A particle in a polyiamond of 34 triangles

·· ▼A ▲B ▼C ▲D ▼E ·· ·· ·· ··
·· ▲F ▼G ▲H ▼I ▲J ▼K ▲L ·· ··
▲M ▼N ▲O ▼P ▲Q ▼R ▲S ▼T ▲U ▼V
·· ▲W ▼X ▲Y ▼Z ▲a ▼b ▲c ▼d ··
·· ·· ▲e ▼f ·· ▼g ·· ▼h ·· ··

These equilateral triangles of side 1 are joined along their common edges. Bound the lowest eigenvalue λ₁ of the continuum −∇² with hard walls. How much must be known about the higher levels?

Bounds are rounded outwards (lower ones down, upper ones up), and the tabulated levels μ are rounded down and Ritz values up. Gaps come from the printed bounds.

The area is 17√3/2, so Faber–Krahn gives λ₁ ≥ 1.234. Along the three lattice directions, chord lengths ℓ are at most (5, 5, 4) in P, Q and R; (5, 4, 4) in H, I, J and Z; (5, 5, 3) in S. Each chord costs at least π²/ℓ², |∇ψ|² is 2/3 of the three squared derivatives' sum, and no triangle, listed or not, has a smaller Σ1/ℓ² than the first, so λ₁ ≥ (2π²/3)(1/25 + 1/25 + 1/16) ≥ 0.9376.

Crouzeix–Raviart functions are linear on each triangle and match only at edge midpoints. Their lowest level μ obeys μu = 16u − 4s, where s sums u over the other edges of an edge's two triangles. By Collatz–Wielandt, the largest s/u for any positive u on the 40 inner edges bounds μ from below:

edge | u | s | s/u ≤
AB | 18 | 24 + 40 = 64 | 3.556
BC | 24 | 18 + 40 + 28 = 86 | 3.584
BG | 40 | 18 + 24 + 38 + 66 = 146 | 3.650
CD | 28 | 24 + 23 + 54 = 101 | 3.608
DE | 23 | 28 + 54 = 82 | 3.566
DI | 54 | 28 + 23 + 76 + 71 = 198 | 3.667
FG | 38 | 40 + 32 + 66 = 138 | 3.632
FN | 32 | 38 + 24 + 55 = 117 | 3.657
GH | 66 | 40 + 38 + 76 + 88 = 242 | 3.667
HI | 76 | 54 + 66 + 88 + 71 = 279 | 3.672
HP | 88 | 66 + 76 + 83 + 98 = 323 | 3.671
IJ | 71 | 54 + 76 + 48 + 82 = 260 | 3.662
JK | 48 | 71 + 82 + 23 = 176 | 3.667
JR | 82 | 71 + 48 + 97 + 85 = 301 | 3.671
KL | 23 | 48 + 33 = 81 | 3.522
LT | 33 | 23 + 61 + 36 = 120 | 3.637
MN | 24 | 32 + 55 = 87 | 3.625
NO | 55 | 32 + 24 + 83 + 62 = 201 | 3.655
OP | 83 | 88 + 55 + 62 + 98 = 303 | 3.651
OX | 62 | 55 + 83 + 32 + 55 = 225 | 3.630
PQ | 98 | 88 + 83 + 97 + 91 = 359 | 3.664
QR | 97 | 82 + 98 + 91 + 85 = 356 | 3.671
QZ | 91 | 98 + 97 + 69 + 70 = 334 | 3.671
RS | 85 | 82 + 97 + 61 + 70 = 310 | 3.648
ST | 61 | 33 + 85 + 70 + 36 = 224 | 3.673
Sb | 70 | 85 + 61 + 61 + 48 = 255 | 3.643
TU | 36 | 33 + 61 + 16 + 21 = 131 | 3.639
UV | 16 | 36 + 21 = 57 | 3.563
Ud | 21 | 36 + 16 + 25 = 77 | 3.667
WX | 32 | 62 + 55 = 117 | 3.657
XY | 55 | 62 + 32 + 69 + 37 = 200 | 3.637
YZ | 69 | 91 + 55 + 37 + 70 = 253 | 3.667
Yf | 37 | 55 + 69 + 11 = 135 | 3.649
Za | 70 | 91 + 69 + 61 + 36 = 257 | 3.672
ab | 61 | 70 + 70 + 36 + 48 = 224 | 3.673
ag | 36 | 70 + 61 = 131 | 3.639
bc | 48 | 70 + 61 + 25 + 20 = 176 | 3.667
cd | 25 | 21 + 48 + 20 = 89 | 3.560
ch | 20 | 48 + 25 = 73 | 3.650
ef | 11 | 37 | 3.364

So μ ≥ 16 − 4×224/61 = 80/61, from ST and ab. Liu's bound 1/λ₁ ≤ 1/μ + (0.1893h)² allows for what such functions miss on triangles of side h. With h = 1 it gives λ₁ ≥ 1.252. From above, take a continuous piecewise linear ψ with these values on the lattice with h = 1/2, where dots lie on the wall:

     ·   ·   ·   ·   ·   ·   ·
       ·   2   4   5   2   ·
         ·   7  10   8   ·   ·   ·
       ·   7  13  15  13   9   5   ·
     ·   6  13  18  19  17  13   7   ·   ·   ·
   ·   3   9  16  20  20  17  12   6   2   ·
 ·   ·   ·   9  15  17  17  13   9   4   ·
       ·   3   8  10  11  10   7   4   ·
     ·   ·   ·   3   ·   4   ·   2   ·
           ·   1   ·   ·   ·   ·   ·
         ·   ·   ·       ·       ·

With Σψ² = 5635 and Σψψ′ = 15039 over neighbouring pairs, λ₁ ≤ 32(16905 − 15039)/(16905 + 15039) ≤ 1.870. On finer meshes, the same two methods give:

h | edges | μ | lower | upper | gap/upper | time
1/2 | 182 | 1.5515 | 1.530 | 1.860 | 18% | 10 ms
1/4 | 772 | 1.629 | 1.623 | 1.750 | 7.3% | 20 ms
1/8 | 3176 | 1.661 | 1.659 | 1.711 | 3.0% | 50 ms
1/16 | 12880 | 1.6747 | 1.674 | 1.696 | 1.3% | 0.6 s (also bounding λ₂ to λ₅)

The finest mesh also proves λ₂ ≥ ρ = 3.4. For a normalized trial state u of energy Λ < ρ and a field σ with div σ = −Λu, let η² = ∫|σ − ∇u|². Lehmann–Goerisch gives 1/λ₁ ≤ 1/Λ + ρη²/(Λ²(ρ − Λ)).

degree | triangles | η² | lower | upper Λ | gap/upper | time
2 | 136 | 0.040 | 1.635 | 1.7125 | 4.5% | 20 ms
4 | 136 | 0.0105 | 1.670 | 1.6913 | 1.3% | 20 ms
2 | 276, graded | 0.00523 | 1.678 | 1.68931 | 0.67% | 20 ms
4 | 416, graded | 4.85×10⁻⁵ | 1.684701 | 1.684798 | 0.0058% | 60 ms

Keep degree 4 without grading, whose lowest Ritz values are 1.692, 3.426, 4.664 and 6.203. With n states, ρ must bound level n + 1 and exceed the n-th of these.

n | source of ρ | ρ | λ₁ ≥ | gap/1.692
1 | two equal discs (Krahn–Szegő) | 2.46 | 1.658 | 2.0%
1 | h = 1/2 | 3.13 | 1.668 | 1.4%
1 | h = 1/4 | 3.32 | 1.670 | 1.3%
1 | h = 1/16 | 3.40 | 1.670 | 1.3%
2 | h = 1/16 | 4.61 | 1.674 | 1.1%
4 | h = 1/16 | 7.07 | 1.677 | 0.89%